The ²F terms of f¹¹ with contact repulsion: a test of Hund's first rule by pair counting

Eleven spin-½ fermions occupy the 14 states of one l = 3 shell, without spin–orbit coupling. With n_λ the number of pairs of orbital angular momentum λ,
H = 100 n₀ + 27 n₂ + 18 n₄ + 23 n₆,
scaled and rounded from a contact repulsion. Bound E, the lowest of the two ²F terms, and compare it with the term that Hund's rules pick.

Bounds are rounded outwards (lower ones down, upper ones up), and the distance to Hund's term up. Gaps and percentages come from the printed numbers.

Hund's term ⁴I occurs once and contains the determinant with m = 3, …, −3 up and m = 3, 2, 1, 0 down. That has n₀ = 4/7, n₁ = 36/7, n₂ = 20/7, n₃ = 38/3, n₄ = 36/7, n₅ = 445/21 and n₆ = 52/7, so E(⁴I) ≈ 397.71.

Minimizing ⟨H⟩ over mean n_λ ≥ 0, under conditions that every state obeys, bounds E from below. Of the 55 pairs, spin 1/2 makes Y = n₁ + n₃ + n₅ = S(S + 1)/2 + 3·11·9/8 = 75/2 triplets. L = 3 fixes X = 2 n₁ + 6 n₂ + 12 n₃ + 20 n₄ + 30 n₅ + 42 n₆ at 12 + 11·9·12 = 1200. So E ≥ 315.0, at n₃ = 275/18, n₄ = 35/2 and n₅ = 200/9. The squares of the charge and spin multipoles of rank k ≤ 6 can't be negative: G_k = 11 + 2 Σ R_k n_λ ≥ 0 and G′_k = 33 + 2 (Σ_(λ odd) − 3 Σ_(λ even)) R_k n_λ ≥ 0, with the 6j symbol R_k = 7(−1)^λ{3 3 λ; 3 3 k}. The three holes form pairs too. In a channel of w = 2λ + 1 (singlet) or 3(2λ + 1) (triplet) states, reordering the operators counts h_λ = n_λ + w(1 − 2·11/14) ≥ 0 of them, so n₀ ≥ 4/7, n₁ ≥ 36/7, n₂ ≥ 20/7, n₃ ≥ 12, n₄ ≥ 36/7, n₅ ≥ 132/7 and n₆ ≥ 52/7. With v particles unpaired (the seniority), the quasi-spin Casimir gives n₀ = (11 − v)(5 − v)/28. The levels divide into 1 with v = 1 and 1 with v = 3, so n₀ ≤ 10/7.

Each step imposes the violated condition that raises the bound most. Only the closest runners-up are named, and bounds come from the unrounded minima.
1. Imposing n₀ ≥ 4/7 gives E ≥ 361.8, at n₀ = 4/7, n₃ = 205/14, n₄ = 237/14 and n₅ = 160/7. In its place, G′₄ (which was −35) would give 359.1, n₆ ≥ 52/7 would give 352.1 and n₂ ≥ 20/7 would give 340.7.
2. G′₄ = 33 − (198 n₀ − 11 n₁ − 99 n₂ + 11 n₃ + 97 n₄ + 17 n₅ + 9 n₆)/33 is −36.8 there. Imposing G′₄ ≥ 0 gives E ≥ 409.1, at n₀ = 4/7, n₁ ≈ 16.84, n₄ = 411/55, n₅ = 723/35 and n₆ ≈ 9.46. In its place, n₆ ≥ 52/7 would give 399.0, n₂ ≥ 20/7 would give 387.5 and G₂ (which was −29) would give 381.0.
3. Imposing n₃ ≥ 12 gives E ≥ 415.6, at n₀ = 4/7, n₁ = 711/70, n₃ = 12, n₄ = 339/55, n₅ = 537/35 and n₆ ≈ 10.76. In its place, G₃ (which was −22) would give 415.1.
4. Imposing n₂ ≥ 20/7 gives E ≥ 417.7, at n₀ = 4/7, n₁ = 351/70, n₂ = 20/7, n₃ = 12, n₄ ≈ 8.03, n₅ = 717/35 and n₆ ≈ 6.04. In its place, n₅ ≥ 132/7 would give 417.1.
5. Imposing n₆ ≥ 52/7 gives E ≥ 424.7, at n₀ = 4/7, n₂ = 20/7, n₃ = 43/2, n₄ = 93/14, n₅ = 16 and n₆ = 52/7. In its place, G₂ (which was −2.6) would give 421.3.
6. Imposing n₁ ≥ 36/7 gains nothing, but moves the minimum to n₀ = 4/7, n₁ = 36/7, n₂ = 20/7, n₃ = 27/2, n₄ = 93/14, n₅ = 132/7 and n₆ = 52/7.
Now all 19 hold. The linear program's multipliers give a certificate, in which no term after the first is negative in this sector. Using Σ n_λ = 55,
H = 2973/7 + 82 h₀ + 9 h₂ + 5 h₆ − 18 (Y − 75/2) ≥ 2973/7.

The best ²F vector in 12 determinants, with n_λ ≈ 0.57, 6.32, 3.51, 12.00, 5.30, 19.18, 8.12, gives E ≤ 434.1. Its excess of 9.4 over 424.7 comes from the certificate's terms (multiplier times value in the unrounded state), led by 9·0.653 for h₂ (63%) and 5·0.692 for h₆ (37%). The linear program (3 ms) leaves a gap of 26% of 36.4, that vector's distance to ⁴I. For O cubic in the fermion operators, O†O + OO† ≥ 0 has no three-body part. These T1 and T2 conditions (90 ms) don't change the figure.
So 26.9 ≤ E − E(⁴I) ≤ 36.4. The ²F terms obey Hund's first rule, as is proved from step 2 on.

Lower and upper bounds on the lowest term of each of these types, measured from ⁴I:
term | how many | linear program | + T1, T2 | at most
²P | 1 | 26.9 | 26.9 | 33.5
²D | 2 | 26.9 | 26.9 | 27.1
²F | 2 | 26.9 | 26.9 | 36.4
²G | 2 | 26.9 | 26.9 | 27.7
²H | 2 | 26.9 | 26.9 | 29.3
²I | 1 | 27.5 | 28.0 | 32.5
²K | 1 | 30.7 | 30.7 | 30.9
²L | 1 | 34.4 | 34.4 | 34.6